An infinite octahedral (1T) layer of SnCl₂, with a cell of 7.6 bohr and model ions

The sheet has two axes of 7.6 bohr at 120°, and each cell holds Sn at (0, 0, 0) and Cl at ±(1/3, 2/3, 2.85), given as two fractions of those axes and a height z in bohr. The atoms are clamped model ions, with Z = 4, r_c = 1.1 for Sn, and Z = 7, r_c = 0.74 for Cl. They repel as point charges, and attract an electron by −Z[erf(2r/r_c + 2) + erf(2r/r_c − 2)]/2r. Electrons, N = 18 per cell, move in all of three-dimensional space with kinetic energy p²/2 and repulsion 1/r (atomic units). Bound the ground-state energy per cell, e, in the limit of large periodic supercells. Then do the same for a second geometry (sheet of corner-sharing squares), with N = 18. That sheet has two perpendicular axes of 9.8 bohr, and each cell holds Sn at (0, 0, 0) and Cl at (1/2, 0, 0), (0, 1/2, 0), given as two fractions of those axes and a height z in bohr.

Bounds are rounded outwards (lower ones down, upper ones up). Gaps, percentages and bounds on energy differences come from the printed numbers.

From below. Replace the repulsion by erf(r/s)/r with s = 1.4, which is smaller and has a positive Fourier transform. Its energy then lies above its tangent at any reference charge (Onsager). Neutralize each ion by Gaussian clouds ∝ exp(−r²/w²), with the charges Sn 2.1 (w = 2.3) + 1.9 (w = 2.9); Cl 7 (w = 1.5). The electrons become independent, and a cloud of charge q adds q erf(r/√(w² + s²))/r to its ion's potential, which makes it short-ranged:

r | 0.4 | 0.8 | 2 | 3 | 4
Sn | 1.2 | 0.41 | −0.65 | −0.20 | −0.056
Cl | 2.1 | −1.5 | −0.59 | −0.090 | −0.010

The constants per cell are −N/(s√π) = −7.254 for the electrons' self-energy, −24.064 for the clouds', and 0.892 from the leftover repulsions Σqq′ erfc(d/√(w² + w′² + s²))/d between sites at distance d. They come from these pairs, at unrounded d:

pair | d | number per cell | energy
Sn–Cl | 5.232 | 6 | 0.844
Cl–Cl | 7.193 | 3 | 0.001
Sn–Sn | 7.600 | 3 | 0.044
Sn–Cl | 9.227 | 6 | 0.002
others | – | – | 0.001

Neumann walls can only lower the levels, so cut space at a centred slab of thickness 15. Outside it the potential exceeds −0.0024, so nothing there lies below the Fermi level, −0.107. Each screened ion's potential is negative from the walls on, so adding its mirror images lowers the potential inside and makes it periodic. Those bands are certified with 1934 cosine and plane waves, where a Schur complement for the others costs 0.093, and on 64 k-points, where concavity in k costs 0.043. With both allowances they sum to at least −6.669, and the occupied ones, with all but the farthest waves' part of that complement, are:

band | near k = 0 | sampled range | electrons | energy
1 | −0.819 | −0.819 to −0.811 | 2 | −1.627
2 | −0.811 | −0.811 to −0.809 | 2 | −1.619
3 | −0.331 | −0.343 to −0.331 | 2 | −0.675
4 | −0.230 | −0.292 to −0.230 | 2 | −0.551
5 | −0.230 | −0.277 to −0.230 | 2 | −0.516
6 | −0.226 | −0.259 to −0.226 | 2 | −0.490
7 | −0.226 | −0.233 to −0.224 | 2 | −0.458
8 | −0.224 | −0.226 to −0.222 | 2 | −0.447
9 | −0.147 | −0.147 to −0.107 | 2 | −0.234
The energies total −6.617. Concavity, the farthest waves and rounding take off another 0.052.

From above. Take Bloch orbitals that vanish on the walls (1825 waves, periodic parts frozen around each of 16 k-points). Confining the electric field to the slab can only raise its energy (Thomson), which bounds the electrostatics by an Ewald sum over mirror images, whose cores only repel. The freezing damps exchange at separation r by no more than a factor 1 − (r/14)², and what lies beyond is negative and dropped.

trial state | kinetic | ions and Hartree ≤ | exchange ≤ | e ≤ | time
unpolarized | 10.620 | −35.993 | −5.780 | −31.15 | 22 s

The lower bound depends on the clouds as follows, each with its own s. The sums list the three constants in the order above, and gaps are relative to the trial state's exchange energy.

clouds | s | constants + bands | e ≥ | gap to −31.15, over 5.780 | time
points (w = 0) | 2.2 | −4.616 − 29.235 + 0.025 − 7.605 | −41.44 | 178% | 25 s
Sn 4 (w = 2.6); Cl 7 (w = 1.5) | 1.4 | −7.254 − 24.048 + 0.862 − 6.655 | −37.10 | 103% | 20 s
Sn 2.1 (w = 2.3) + 1.9 (w = 2.9); Cl 7 (w = 1.5) | 1.4 | −7.254 − 24.064 + 0.892 − 6.669 | −37.10 | 103% | 19 s

At fixed clouds, s trades two losses, measured here in the best trial state: the dropped repulsion erfc(r/s)/r, mirror images included, and the energy of the density's fluctuations about its mean.

s | dropped repulsion | fluctuations | constants + bands | e ≥
0.63 | 0.529 | 10.8 | −16.120 − 27.427 + 0.573 − 1.565 | −44.54
0.98 | 1.28 | 5.52 | −10.363 − 26.053 + 0.680 − 2.840 | −38.58
1.4 | 2.58 | 2.99 | −7.254 − 24.064 + 0.892 − 6.669 | −37.10
1.8 | 4.10 | 1.88 | −5.642 − 22.092 + 1.201 − 11.404 | −37.94
2.1 | 5.36 | 1.39 | −4.836 − 20.666 + 1.517 − 15.156 | −39.15

The walls can also be moved in. The spreads are the electrons' uncertified rms z.

slab | potential outside ≥ | e ≥ (Neumann) | spread | e ≤ (Dirichlet) | spread
11 | −0.19 | −37.50 | some at the floor | −30.78 | 2.72
13 | −0.025 | −37.13 | 2.86 | −31.10 | 2.80
15 | −0.0024 | −37.10 | 2.84 | −31.15 | 2.83

So −37.10 ≤ e ≤ −31.15, a gap of 0.331 per electron. Per cell it is 103% of the trial exchange energy and 19% of the upper bound's size. Narrowing the slab to 11 costs 0.40 below and 0.37 above, and there the proved floor outside, which is not sharp, limits the Fermi level. At s = 1.4 the two losses make up 43.4% and 50.3% of the gap, and the band sum's allowances 2.3%, which leaves 4.0% for the rest.

The second sheet. With s = 1.4 and the clouds Sn 2.1 (w = 2.4) + 1.9 (w = 2.8); Cl 7 (w = 1.5), the pair terms include 0.837 from 4 Sn–Cl at 4.900, 0.003 from 4 Cl–Cl at 6.930 and 0.002 from 2 Sn–Sn at 9.800. In a slab of 12, the floor outside is −0.0031 and the bands fill to −0.0553:

band | parity | near k = 0 | sampled range | electrons | energy
1 | even in z | −0.815 | −0.815 to −0.809 | 2 | −1.623
2 | even in z | −0.805 | −0.809 to −0.805 | 2 | −1.615
3 | even in z | −0.325 | −0.389 to −0.325 | 2 | −0.711
4 | even in z | −0.307 | −0.307 to −0.253 | 2 | −0.580
5 | even in z | −0.228 | −0.246 to −0.224 | 2 | −0.461
6 | odd in z | −0.230 | −0.230 to −0.214 | 2 | −0.444
7 | odd in z | −0.204 | −0.215 to −0.204 | 2 | −0.421
8 | even in z | −0.202 | −0.206 to −0.181 | 2 | −0.397
9 | even in z | −0.200 | −0.200 to −0.055 | 2 | −0.280
The energies total −6.532. Concavity, the farthest waves and rounding take off another 0.075.

trial state | kinetic | ions and Hartree ≤ | exchange ≤ | e ≤ | time
unpolarized | 10.558 | −35.986 | −5.746 | −31.17 | 17 s

clouds | s | constants + bands | e ≥ | gap to −31.17, over 5.746 | time
points (w = 0) | 2.2 | −4.616 − 29.235 + 0.038 − 7.624 | −41.44 | 179% | 14 s
Sn 4 (w = 2.6); Cl 7 (w = 1.5) | 1.4 | −7.254 − 24.048 + 0.837 − 6.613 | −37.08 | 103% | 15 s
Sn 2.1 (w = 2.4) + 1.9 (w = 2.8); Cl 7 (w = 1.5) | 1.4 | −7.254 − 24.058 + 0.842 − 6.607 | −37.08 | 103% | 13 s

s | dropped repulsion | fluctuations | constants + bands | e ≥
0.63 | 0.525 | 10.8 | −16.120 − 27.418 + 0.555 − 1.590 | −44.58
0.98 | 1.27 | 5.54 | −10.363 − 26.045 + 0.653 − 2.839 | −38.60
1.4 | 2.54 | 3.01 | −7.254 − 24.058 + 0.842 − 6.607 | −37.08
1.8 | 4.03 | 1.89 | −5.642 − 22.087 + 1.107 − 11.306 | −37.93
2.1 | 5.25 | 1.41 | −4.836 − 20.662 + 1.371 − 15.003 | −39.13

slab | potential outside ≥ | e ≥ (Neumann) | spread | e ≤ (Dirichlet) | spread
7 | −0.18 | −37.31 | some at the floor | −30.92 | 1.13
10 | −0.016 | −37.09 | 1.21 | −31.15 | 1.25
12 | −0.0031 | −37.08 | 1.19 | −31.17 | 1.27

So −37.08 ≤ e ≤ −31.17, a gap of 0.328 per electron. Per formula unit, the second energy minus the first lies between −5.93 and 5.93, though the upper bounds alone differ by −0.02.